A one-dimensional mixture of two Bose gases and one Fermi gas with contact repulsion

Spinless particles fill an infinite line, with ħ = 1, total density 1 and pair potentials λc δ(x − x′). We bound the ground-state energy per particle, E, at λ = 0.02, 0.1, 1 and 2.

Species | Density | Mass | c with A | c with B | c with C
A (boson) | 0.2 | 1 | 4 | 4 | 0
B (boson) | 0.5 | 1 | 4 | 8 | 7
C (fermion) | 0.3 | 0.5 | 0 | 7 | –

Bounds on E and e(γ) are rounded outwards (lower ones down, upper ones up). Gaps come from the printed numbers.

A Lieb–Liniger gas of density n, inverse mass μ and coupling g has the energy density μn³e(γ)/2, with γ = g/(μn). Here e rises from γ at weak coupling to π²/3, and is enclosed from its integral equation, at the unrounded γ. The lowest state of any symmetry is bosonic, so this is a lower bound for any set of species that share μ and g. Split H into such pieces, where the μ's of those that hold a species add to at most its 1/mass, and the g's of those that hold a pair to at most its λc. The pieces' energies add to a lower bound. Like fermions never meet, so their coupling counts as ∞.

λ | Piece | n | μ | g | γ | e(γ) ≥ | Energy
0.02 | AB | 0.7 | 0.91 | 0.08 | 0.126 | 0.1077 | 0.01681
0.02 | BC | 0.8 | 0.085 | 0.08 | 1.18 | 0.7226 | 0.01572
0.02 | C | 0.3 | 1.915 | ∞ | ∞ | 3.289 | 0.08503
So E ≥ 0.1175. Unused coupling: BC 0.06.
0.1 | AB | 0.7 | 0.4 | 0.15 | 0.536 | 0.3876 | 0.0266
0.1 | BC | 0.8 | 0.6 | 0.647 | 1.35 | 0.7986 | 0.1227
0.1 | A | 0.2 | 0.6 | 0.25 | 2.08 | 1.078 | 0.0026
0.1 | C | 0.3 | 1.4 | ∞ | ∞ | 3.289 | 0.0622
So E ≥ 0.214. Unused coupling: AB 0.25, BB 0.003, BC 0.053.
1 | AB | 0.7 | 0.084 | 1 | 17.0 | 2.6417 | 0.0381
1 | BC | 0.8 | 0.916 | 7 | 9.55 | 2.2780 | 0.5342
1 | A | 0.2 | 0.916 | 3 | 16.4 | 2.6212 | 0.0096
1 | C | 0.3 | 1.084 | ∞ | ∞ | 3.2898 | 0.0481
So E ≥ 0.630. Unused coupling: AB 3.
2 | AB | 0.7 | 0.035 | 2 | 81.6 | 3.134 | 0.0188
2 | BC | 0.8 | 0.965 | 14 | 18.1 | 2.675 | 0.6608
2 | A | 0.2 | 0.965 | 6 | 31.1 | 2.905 | 0.0112
2 | C | 0.3 | 1.035 | ∞ | ∞ | 3.289 | 0.0460
So E ≥ 0.736. Unused coupling: AB 6.

From above, a group of species shares one Lieb–Liniger wavefunction, with μ averaged over its particles and g over its pairs. Groups that overlap are independent, and add the mean field λc n n′ for each two of their species. Separate domains divide the line; n is then the density inside one, and its energy is weighted by its share.

λ | Group | Domain (share) | n | μ | g | γ | e(γ) ≤ | Energy
0.02 | AB | 1 (1) | 0.7 | 1 | 148/1225 | 0.173 | 0.1441 | 0.02471
0.02 | C | 1 (1) | 0.3 | 2 | ∞ | ∞ | 3.290 | 0.08883
Mean field adds 0.02100, so E ≤ 0.1346.
0.1 | AB | 1 (1) | 0.7 | 1 | 148/245 | 0.863 | 0.5702 | 0.0978
0.1 | C | 1 (1) | 0.3 | 2 | ∞ | ∞ | 3.290 | 0.0888
Mean field adds 0.1050, so E ≤ 0.292.
1 | A | 1 (0.49) | 20/49 | 1 | 4 | 9.80 | 2.297 | 0.0383
1 | C | 1 (0.49) | 30/49 | 2 | ∞ | ∞ | 3.290 | 0.3700
1 | B | 2 (0.51) | 50/51 | 1 | 8 | 8.16 | 2.162 | 0.5195
So E ≤ 0.928.
2 | A | 1 (0.47) | 20/47 | 1 | 8 | 18.8 | 2.694 | 0.0488
2 | C | 1 (0.47) | 30/47 | 2 | ∞ | ∞ | 3.290 | 0.4021
2 | B | 2 (0.53) | 50/53 | 1 | 16 | 17.0 | 2.641 | 0.5876
So E ≤ 1.039.

Method | λ = 0.02 | λ = 0.1 | λ = 1 | λ = 2
E ≥, pieces of one species (0.02 s per λ) | 0.1056 | 0.149 | 0.262 | 0.282
E ≥, pieces of up to two species (0.06 s) | 0.1175 | 0.214 | 0.630 | 0.736
E ≥, pieces of up to three species (0.05 s) | 0.1175 | 0.214 | 0.630 | 0.736
E ≤, all independent | 0.1347 | 0.295 | 1.713 | 3.184
E ≤, one group | 2.1385 | 2.139 | 2.139 | 2.139
E ≤, all apart | 0.2769 | 0.557 | 1.430 | 1.679
E ≤, best grouping | 0.1346 | 0.292 | 0.928 | 1.039
best gap/upper bound | 13% | 27% | 32% | 29%